Grand potential of free fermions on the medial trellis lattice with two types of bond at T = 1/2

The infinite medial trellis lattice has sites A to E in each cell (r₁,r₂). With a bare letter meaning cell 0, the bonds of type 1 are the translates of A–B, A–B(1,0), B–C, B–C(−1,0), D–E and D–E(−1,0); those of type 2 are the translates of A–D(1,−1), A–E(0,−1), C–D and C–E. Spinless fermions hop with the one-particle matrix h, whose elements are −2 on type 1 and −1 on type 2, at zero chemical potential. With Boltzmann's constant 1, bound W = −T ln 2 − Ω, where Ω is the grand potential per site.

Bounds are rounded outwards (lower ones down, upper ones up), and the gaps between them come from the printed numbers. The factor by which the site weights grow is rounded up to a multiple of 1/2.

Over h's eigenvalues ε, Ω = ⟨ε⟩/2 − T⟨ln 2cosh(ε/2T)⟩. So W is the mean of g(x) = (1/2) ln cosh(√x) over the spectrum of x = h². As a sum of T ln(1 + x/ν²) over Matsubara frequencies ν, g has derivatives of alternating sign. The absolute entries of h map the site weights (4, 5, 4, 3, 3) to (26, 32, 26, 20, 20), at most 7 times as much, so x ≤ 49.

Summing the squares in a row of hᵏ gives the diagonal of h²ᵏ.
At A and C, h²: 2×2² + 2×1² = 10; h⁴: 10² + 8² + 4×4² + 4×2² + 2×1² = 246; h⁶: 2×52² + 2×19² + 2×16² + 2×9² + 4×8² + 8×4² + 4×2² = 7204.
At B, h²: 4×2² = 16; h⁴: 16² + 2×8² + 8×2² = 416; h⁶: 4×52² + 4×16² + 4×8² + 10×4² + 4×2² = 12272.
At D and E, h²: 2×2² + 2×1² = 10; h⁴: 10² + 2×4² + 8×2² + 2×1² = 166; h⁶: 2×32² + 2×19² + 2×9² + 9×8² + 10×4² = 3668.

For k = 0, 1, …, the moments mₖ = ⟨xᵏ⟩ begin 1, 56/5, 248, 34016/5, 1040408/5, 33912656/5, 1151989552/5, 40300966384/5. The means of (49 − x)xᵏ begin 189/5, 1504/5, 26744/5, 626376/5, 17067336/5, 509730592/5.

A Gauss, Radau or Lobatto rule replaces the spectrum by a few weighted nodes with the same moments up to order K, fixing none, one or both ends of x's range as nodes. The others are the roots of a polynomial that is orthogonal under the weight which vanishes at those ends. The rule integrates a Hermite interpolant of g, whose remainder has one sign, so rules with a node at 0 give lower bounds and the others upper bounds.
K = 1: Lobatto gives (27/35) g(0) + (8/35) g(49), so W ≥ 0.720.
   Gauss gives g(56/5), so W ≤ 1.328.
K = 2: Radau gives (383/775) g(0) + (392/775) g(155/7), so W ≥ 1.014.
   Radau gives 0.9210 g(1504/189) + 0.07900 g(49) ≈ 0.9815 + 0.2491, so W ≤ 1.231.
K = 3: Lobatto gives 0.4262 g(0) + 0.5419 g(3343/188) + 0.03193 g(49) ≈ 0 + 0.9548 + 0.1007, so W ≥ 1.055.
   Gauss, from the roots of 383x² − 12580x + 45912, gives 0.7133 g(4.182) + 0.28666 g(28.664) ≈ 0.4881 + 0.6680, so W ≤ 1.157.
K = 4: Radau, from the roots of 5739x² − 251297x + 2078401, gives 0.3306 g(0) + 0.4943 g(11.07) + 0.1751 g(32.72) ≈ 0 + 0.651 + 0.440, so W ≥ 1.091.
   Radau, from the roots of 349075x² − 9770261x + 28353496, gives 0.6466 g(3.288) + 0.3392 g(24.70) + 0.01418 g(49) ≈ 0.371 + 0.725 + 0.045, so W ≤ 1.141.
K = 5: Lobatto, from the roots of x² − 39.31382x + 282.6016, gives 0.3037 g(0) + 0.47574 g(9.4690) + 0.2147 g(29.84) + 0.005889 g(49) ≈ 0 + 0.5676 + 0.5120 + 0.0186, so W ≥ 1.098.
   Gauss, from the roots of 3435733x³ − 182744650x² + 2305259507x − 3872212024, gives 0.5169 g(1.978) + 0.35984 g(16.332) + 0.1233 g(34.88) ≈ 0.1994 + 0.6025 + 0.3214, so W ≤ 1.124.

Gaps are relative to the last row's midpoint, W ≈ 1.11, and some odd K are skipped.
K | W ≥ | W ≤ | gap/W
6 | 1.105 | 1.120 | 1.4%
7 | 1.1075 | 1.1152 | 0.69%
8 | 1.1098 | 1.1141 | 0.39%
10 | 1.1110 | 1.1124 | 0.13%
12 | 1.11136 | 1.11180 | 0.040%
14 | 1.11147 | 1.11163 | 0.014%
16 | 1.111513 | 1.111563 | 0.0045%
18 | 1.111527 | 1.111545 | 0.0016%
20 | 1.1115322 | 1.1115381 | 0.00053%
These rules and 20 exact moments took 0.3 s. The high-temperature series begins 14/5 − 31/3 + 17008/225 − 2210867/3150 ≈ −633.8, with growing terms. At K = 8, knowing only x ≤ 98 gives W ≤ 1.1148, and having no ceiling W ≤ 1.1152, which multiply the gap by 1.2 and 1.3.

Now reverse the hopping's sign on the bonds D–E and A–D(1,−1) and their translates.
At A and C, h²: 2×2² + 2×1² = 10; h⁴: 10² + 8² + 4×4² + 4×2² + 2×1² = 246; h⁶: 2×52² + 2×19² + 2×16² + 2×8² + 7×4² + 4×2² + 2×1² = 6900.
At B, h²: 4×2² = 16; h⁴: 16² + 2×8² + 8×2² = 416; h⁶: 4×52² + 4×16² + 8×4² + 4×2² = 11984.
At D and E, h²: 2×2² + 2×1² = 10; h⁴: 10² + 2×4² + 8×2² + 2×1² = 166; h⁶: 2×32² + 2×19² + 5×8² + 10×4² + 2×1² = 3252.
The moments become 1, 56/5, 248, 32288/5, 905752/5, 26566736/5, …, first differing at m₃. With the same K for both models, it takes K = 6 to prove that this raises Ω, by W ≤ 1.1046 against the old bound to more digits, W ≥ 1.1053.